Li₂⁵⁺ along a magnetic field of 1.2e9 T

Nuclei of charges 3 and 3 are fixed on the z axis at −0.1 and 0.1, at distances r₁ and r₂ from the electron. In atomic units the nonrelativistic electron has H = ½(p + A)² − 2500 − 3/r₁ − 3/r₂, with A = 2500(−y, x, 0), so B = 5000, and the lowest Landau level is at 0. In the 3D continuum, enclose E, the lowest level with L_z = 0.

Bounds, including those on constants and percentages, are rounded outwards (lower ones down, upper ones up), as are the least and greatest depths. Gaps and percentages come from the printed numbers.

A share 0.12 of p²/2 holds the united charge's level n = 1 at −18/0.12, and lowers the Landau level by 2500(1 − √0.88) ≈ 155, so E ≥ −305.

The Landau level n costs 5000n. Let Vₙ(z) be the attraction's element between levels 0 and n. A unit charge at the origin has V₀ = 50·g, with ζ = 50·|z| and g = √π exp(ζ²) erfc ζ. That peaks at √(2500π) ≤ 88.7, where (Vₙ/V₀)² = 1/4, 9/64 and 25/256 for n = 1, 2, 3, and falls as 1/|z| − 0.0002/|z|³. On n ≥ 1, a computed matrix norm gives 1/r ≤ 1.61n√B, so the attraction uses at most 6·1.61/√5000 ≤ 0.14 of those levels' cost. Completing the square on them puts E between the lowest levels of the 1D wells V₀ (of all the nuclei) and
  W = V₀ + Y/0.86,  Y = Σ Vₙχₙ over all n ≥ 1.
Freezing z gives χₙ = Vₙ/(5000n), and Schur's test allows the smoothed χₙ = (5000n + ½p_z²)⁻¹Vₙ. The table's Y is summed from unrounded Vₙ.
z | axial attraction | V₀ | V₁ | V₂ | frozen Y | smoothed Y
0 | 60.0 | 58.9 | 1.07 | 0.055 | 2.3e-4 | 2.7e-4
0.1 | ∞ | 281 | 133 | 100 | 6.2 | 3.1
0.105 | 615 | 219 | 77.8 | 48 | 1.6 | 1.3
0.11 | 314 | 178 | 47.8 | 25 | 0.54 | 0.58
0.12 | 164 | 127 | 20.6 | 7.5 | 0.091 | 0.13
0.14 | 87.5 | 80.4 | 5.60 | 1.1 | 0.0064 | 0.010
0.2 | 40.0 | 39.4 | 0.559 | 0.028 | 6.3e-5 | 7.2e-5
0.5 | 12.5 | 12.5 | 0.0121 | 3.9e-5 | 2.9e-8 | 2.9e-8

The nodes of u″ = −q²u, q² = 2(depth + ε), count the levels below ε. Take ε = −108.1 with the frozen W's greatest depth in each step, and ε = −70.7 with V₀'s least. Start from u′(0) = 0, by symmetry, and carry q and u′/u unrounded.
z | greatest | q | final u′/u | least | q | final u′/u
0 to 0.05 | 76.1 | 8.00i | 3.04 | 58.8 | 4.88i | 1.17
0.05 to 0.07 | 104 | 2.86i | 3.02 | 75.8 | 3.19 | 0.941
0.07 to 0.081 | 135 | 7.33 | 2.35 | 102 | 7.91 | 0.248
0.081 to 0.09 | 181 | 12.1 | 1.01 | 133 | 11.2 | −0.875
0.09 to 0.098 | 258 | 17.3 | −1.39 | 179 | 14.7 | −2.63
0.098 to 0.104 | 289 | 19.0 | −3.60 | 229 | 17.8 | −4.61
0.104 to 0.111 | 233 | 15.8 | −5.50 | 171 | 14.2 | −6.23
0.111 to 0.12 | 172 | 11.3 | −7.00 | 127 | 10.6 | −7.67
0.12 to 0.14 | 128 | 6.31 | −9.08 | 80.2 | 4.36 | −9.52
0.14 to 0.18 | 80.5 | 7.43i | −10.7 | 47.1 | 6.87i | −12.2
Beyond 0.18 the depths 47.3 and 0 add a node if u′/u < −11.0 and −11.9. With 0 and 1 nodes in z > 0, −108.1 ≤ E ≤ −70.7.

With fine steps, and χ₁ to χ_N smoothed and used in the trial f(z)(|0⟩ + Σχₙ|n⟩):
N | lower | upper | gap/binding | seconds
0 | −88.09 | −87.69 | 0.45% | 0.5
1 | −88.02 | −87.86 | 0.18% | 0.5
3 | −88.000 | −87.916 | 0.096% | 0.5
10 | −87.993 | −87.933 | 0.068% | 0.5
40 | −87.992 | −87.937 | 0.063% | 0.5
Relative gaps use the electron's binding energy at the best upper bound, 87.937, or about 2390 eV. The adiabatic approximation, which keeps V₀ alone, has its level between −87.705 and −87.699. So the fine steps account for a gap of at most 0.0069%, and that approximation misses between 0.26% and 0.34% of the binding. The binding energy is overstated 3.5 times by the shared kinetic energy.

The adiabatic state has ⟨V₀⟩ ≈ 103 and √⟨z²⟩ ≈ 0.111 (uncertified), and rms distance from the axis √(2/5000) ≈ 0.0200.

At spacing R the nuclei repel with 9/R:
R | E from | to | total from | to
0.05 | −135.03 | −134.90 | 44.97 | 45.10
0.1 | −114.04 | −113.95 | −24.04 | −23.95
0.15 | −98.69 | −98.62 | −38.69 | −38.62
0.2 | −88.00 | −87.93 | −43.00 | −42.93
0.3 | −75.21 | −75.15 | −45.21 | −45.15
0.4 | −68.77 | −68.71 | −46.27 | −46.21
0.8 | −62.00 | −61.94 | −50.75 | −50.69
These points don't bracket a minimum. A lone Li²⁺ with L_z = 0 has its lowest level between −58.13 and −58.09, below every total here.